The ground-state spin of Cr₅Mn₄ as a 9-site fragment of the face-centred cubic lattice

Sites 1, 3, 6, 8, 9 are Cr³⁺ (s = 3/2); sites 2, 4, 5, 7 are Mn²⁺ (s = 5/2). H = Σ J Sᵢ·Sⱼ over 14 bonds (model values, cm⁻¹):
J = 12 on 3–9, 6–8
J = 8 on 1–2, 1–4, 1–5, 1–7, 3–5, 4–6, 4–8, 5–9
J = 6 on 2–4, 2–5, 4–7, 5–7
Without diagonalizing, which total spin from 1/2 to 35/2 has the least energy E(S)? M is the total Sᶻ.

Bounds, including those in the coupled state's steps, are rounded outwards (lower ones down, upper ones up). Differences and the percentage come from the printed bounds.

Lieb–Mattis fails on the loop 1–2–4–1, with its 3 antiferromagnetic bonds. A best collinear state turns 4, 5 down and frustrates 1–2, 1–7, 3–9, 6–8, for an energy −444 + 2×114 = −216 and |M| = 15/2. Others tie with it at |M| = 9/2.

S(A) sums the spins on the sites A, and a ⊗ b → c gives the sizes of two spins and of their sum. In a coupled state Sᵢ acts as gᵢS(A) (projection theorem), with g = 1 at first. Joining A to B adds the energy K times the product S(A)·S(B), where K = Σ J gᵢgⱼ over the bonds between them:
  Align S(2,7) to 5: g = 1/2.
  S₃ with S₉, 3/2 ⊗ 3/2 → 1: product (2 − 3.75 − 3.75)/2 = −2.75, K = 12, energy −33; g scales by 1/2 and 1/2.
  S₁ with S(2,7), 3/2 ⊗ 5 → 9/2: product (24.75 − 3.75 − 30)/2 = −4.5, K = 2×8×(1/2) = 8, energy −36; g scales by (3.75 − 4.5)/24.75 = −1/33 and 34/33.
  S(1,2,7) with S(3,9), 9/2 ⊗ 1 → 11/2: product (35.75 − 24.75 − 2)/2 = 4.5, K = 0, energy 0; g scales by (24.75 + 4.5)/35.75 = 9/11 and 2/11.
  S₆ with S₈, 3/2 ⊗ 3/2 → 1: product (2 − 3.75 − 3.75)/2 = −2.75, K = 12, energy −33; g scales by 1/2 and 1/2.
  S(1,2,3,7,9) with S₅, 11/2 ⊗ 5/2 → 3: product (12 − 35.75 − 8.75)/2 = −16.25, K = 8×(−3/121) + 2×6×(51/121) + 2×8×(1/11) = 764/121, energy < −102.60; g scales by (35.75 − 16.25)/12 = 13/8 and −5/8.
  S(1,2,3,5,7,9) with S(6,8), 3 ⊗ 1 → 4: product (20 − 12 − 2)/2 = 3, K = 0, energy 0; g scales by (12 + 3)/20 = 3/4 and 1/4.
  S(1,2,3,5…9) with S₄, 4 ⊗ 5/2 → 3/2: product (3.75 − 20 − 8.75)/2 = −12.5, K = 8×(−117/3872) + 2×6×(1989/3872) + 2×8×(1/8) = 7669/968, energy < −99.03.
So min E ≤ −2×33 − 36 − 102.60 − 99.03 = −303.63, with S = 3/2. A matrix-product state certifies E(3/2) ≤ −306.84. Any sector with a lower bound above that is out.

Split H − 36M into solvable pieces, whose minima add up to a lower bound. M′ is a piece's own M:
  6 S₃·S₉ − 18M′ is least at 3/2 ⊗ 3/2 → 2: 6×(−0.75) − 18×2 = −40.5; likewise S₆·S₈
  2 S₄·S(2,6,7,8) − 9M′ is least at 5/2 ⊗ 8 → 11/2: 2×(−22.5) − 9×(11/2) = −94.5; likewise S₅·S(2,3,7,9)
  2 S(1,2,4)² − 9M′ is least at spin 3/2: 2×3.75 − 9×(3/2) = −6; likewise S(1,2,5)², S(1,4,7)² and S(1,5,7)²
  3 S(3,5,9)² − 9M′ is least at spin 1/2: 3×0.75 − 9×(1/2) = −2.25; likewise S(4,6,8)²
Bonds in several pieces get their full J: 2×4 = 8 on 1–2, 1–4; 4 + 2 = 6 on 2–4; 6 + 2 = 8 on 3–5; 2×6 = 12 on 3–9 (and bonds equivalent by symmetry). The pieces' fields total 4×9 = 36 on 1, 2, 4, 5, 7; 18 + 2×9 = 36 on 3, 6, 8, 9. Subtract the squares' s(s+1) terms, 267.5. The sum is −2×40.5 − 2×94.5 − 4×6 − 2×2.25 − 267.5 = −566, so at M = S, E(S) ≥ −566 + 36S. That reaches −306.84 at S ≈ 7.20, and excludes S ≥ 15/2.

A moment bound minimizes ⟨H⟩ requiring only ⟨O†O⟩ ≥ 0 for spin polynomials O of a given degree (at degree 3, scalars and vectors on connected sites), and that S² acts as S(S+1) in the moments used. Optimality adds two facts about a sector's lowest state: ⟨[H, Sᵢ·Sⱼ×Sₖ]⟩ = 0, and ⟨[O, [H, O]]⟩ ≥ 0 for O = Σ c Sᵢ·Sⱼ. Certified bounds on E(S) (costs are for S = 3/2), with a dash where one wasn't run:
S | multiplets | degree 1 (11 moments, <0.1 s) ≥ | degree 2 (131, <0.1 s) ≥ | + optimality (131, 0.1 s) ≥ | + degree 3 (486, 0.6 s) ≥ | trial ≤
1/2 | 6080 | −349.29 | −303.54 | −303.37 | −301.81 | −300.64
3/2 | 11,310 | −359.56 | −307.89 | −307.68 | −306.94 | −306.84
5/2 | 15,024 | −365.13 | −308.13 | −307.89 | −307.08 | −303.34
7/2 | 16,876 | −366.65 | −304.35 | – | – | −300.14
9/2 | 16,880 | −364.30 | −296.68 | – | – | –
11/2 | 15,365 | −358.17 | −285.19 | – | – | –
13/2 | 12,856 | −348.34 | −269.86 | – | – | –
The spins not listed are already excluded.

Degree 1 removes none; degree 2 removes S = 1/2 and 7/2 to 13/2; optimality removes none; degree 3 removes none. E(3/2) is enclosed to 0.1 cm⁻¹ (0.033% of 306.84). The bounds don't decide between S = 3/2 and 5/2. The trial energy for S = 5/2 is 3.5 cm⁻¹ above that for 3/2, and E(5/2) is enclosed to 3.74. The collinear 9/2 and 15/2 are ruled out.

Uncertified mean ⟨Sᶻᵢ⟩ at M = S = 3/2 in the last relaxation (trial state in brackets): −0.29 (−0.27) on {1}, 1.63 (1.64) on {2,7}, 0.35 (0.34) on {3,6,8,9}, −1.44 (−1.43) on {4,5}. Over all sites they add up to M, apart from rounding.